Freezing one spin at a time: a lower bound for a triakis tetrahedron in the attractive Hubbard model

The eight sites have one orbital each, and the 18 bonds are 1–2–3–4, 1–3, 1–4, 1–5, 1–6, 1–7, 2–4, 2–5, 2–6, 2–8, 3–5, 3–7, 3–8, 4–6, 4–7 and 4–8. The Hamiltonian is H = −t Σ hᵢⱼ + U Σ nᵢ↑nᵢ↓, where hᵢⱼ = Σσ (c†ᵢσ cⱼσ + h.c.) hops along a bond. Here t = 1 and U = −4, so energies are in units of t.

We bound E₀, the lowest energy of this finite lattice model with eight electrons, from below using only 8×8 matrices.

Bounds are rounded outwards (lower ones down, upper ones up), unless marked “about”. Gaps and percentages come from the printed numbers.

The one-electron levels are −4.854, −0.618 (three times), 1.618 (three times) and 1.854, so eight free electrons close a shell below a gap of 2.236. Minimizing the one-body part and the interaction separately gives about −29.42. From above, the best determinant found gives −22.989 and a Lanczos vector of spin 0 over 4900 determinants gives E₀ ≤ −23.668, a correlation energy of 0.679.

Every multiplet has a state with four electrons of each spin. Write H = H↑ + H↓, where H↑ has the up spins' one-body terms and half of the interaction. The down electrons don't move in H↑ (a Falicov–Kimball model), so its minimum is found by freezing them on four sites, lowering those by 2, and filling the lowest four levels. H↓ has the same minimum. There are 70 patterns, in 9 symmetry classes, and all were bounded in interval arithmetic in <0.01 s. A bond is cut if just one of its ends holds a frozen electron.

frozen on | equivalent patterns | bonds cut | moving electrons there | energy ≥
{5, 6, 7, 8} | 1 | 12 | 3.17 | −12.4498
{2, 5, 6, 7} | 12 | 11 | 3.00 | −11.9191
{1, 5, 6, 7} | 4 | 9 | 2.74 | −11.7849
{1, 2, 5, 6} | 6 | 8 | 2.82 | −11.5359
{1, 3, 5, 6} | 24 | 10 | 2.88 | −11.5054
{1, 2, 3, 5} | 4 | 9 | 2.94 | −11.4097
{1, 2, 3, 4} | 1 | 12 | 2.99 | −11.2593
{3, 4, 5, 6} | 6 | 12 | 2.46 | −11.2131
{1, 2, 4, 5} | 12 | 11 | 2.81 | −11.1771

With {5, 6, 7, 8} frozen, the filled levels are −5.541 and −2.303 (three times), and the next is 0.541. No pattern cuts more than its 12 bonds. Before rounding, the filled levels add up to the table's first energy, so E₀ ≥ 2×(−12.4498) = −24.8996. That closes 79% of the distance from −29.42 to the upper bound and leaves 181% of the correlation energy.

Nothing yet makes the frozen and the moving electrons share one density, as the two spins do at Sᶻ = 0 in any multiplet. Adding Σ wᵢ(nᵢ↑ − nᵢ↓) to H↑ and subtracting it from H↓ leaves H unchanged, and keeps the halves mirror images. A moving electron now pays wᵢ and a frozen one −wᵢ. The table gives mean densities per spin and site for the pattern above, each rounded on its own, and tuned values of w, with w₁ = 0.

equivalent sites | frozen | moving | trial state | w
1, 2, 3, 4 | 0 | 0.21 | 0.26 | 0
5, 6, 7, 8 | 1 | 0.79 | 0.74 | −0.6

lowest patterns now | bonds cut | filled levels' sum ≥ | Σw over the pattern | energy ≥
{5, 6, 7, 8} | 12 | −14.3841 | −2.4 | −11.9841
{1, 2, 3, 4} | 12 | −11.9797 | 0 | −11.9797
{1, 2, 3, 5} | 9 | −12.4872 | −0.6 | −11.8872
{2, 5, 6, 7} | 11 | −13.6506 | −1.8 | −11.8506
{1, 2, 5, 6} | 8 | −12.9598 | −1.2 | −11.7598
{1, 3, 5, 6} | 10 | −12.9336 | −1.2 | −11.7336

So E₀ ≥ 2×(−11.9841) = −23.9682, and the gap shrinks by 76%, to 44% of the correlation energy. For other U and electron numbers N the same steps give:

U | N | a lowest pattern at w = 0 | bonds cut | E₀ ≥ | with tuned w | E₀ ≤ (determinant)
0.5 | 8 | {1, 2, 3, 4} | 12 | −12.676 | −12.419 | −12.372
2 | 8 | {1, 2, 3, 4} | 12 | −10.810 | −9.947 | −9.293
4 | 8 | {1, 2, 3, 4} | 12 | −8.900 | −7.705 | −5.751
8 | 8 | {1, 2, 3, 4} | 12 | −6.239 | −5.199 | −3.040
16 | 8 | {1, 2, 3, 4} | 12 | −3.469 | −2.940 | −1.513
−4 | 2 | {1} | 6 | −10.690 | −10.558 | −10.321
−4 | 4 | {4, 5} | 9 | −15.620 | −15.620 | −14.434
−4 | 6 | {5, 6, 7} | 9 | −20.018 | −19.757 | −18.448
−4 | 10 | {1, 5, 6, 7, 8} | 12 | −26.633 | −26.043 | −25.149
−4 | 12 | {1, 2, 5, 6, 7, 8} | 10 | −28.408 | −28.073 | −27.387
−4 | 14 | {1, 2, 3, 5, 6, 7, 8} | 6 | −30.202 | −30.057 | −29.691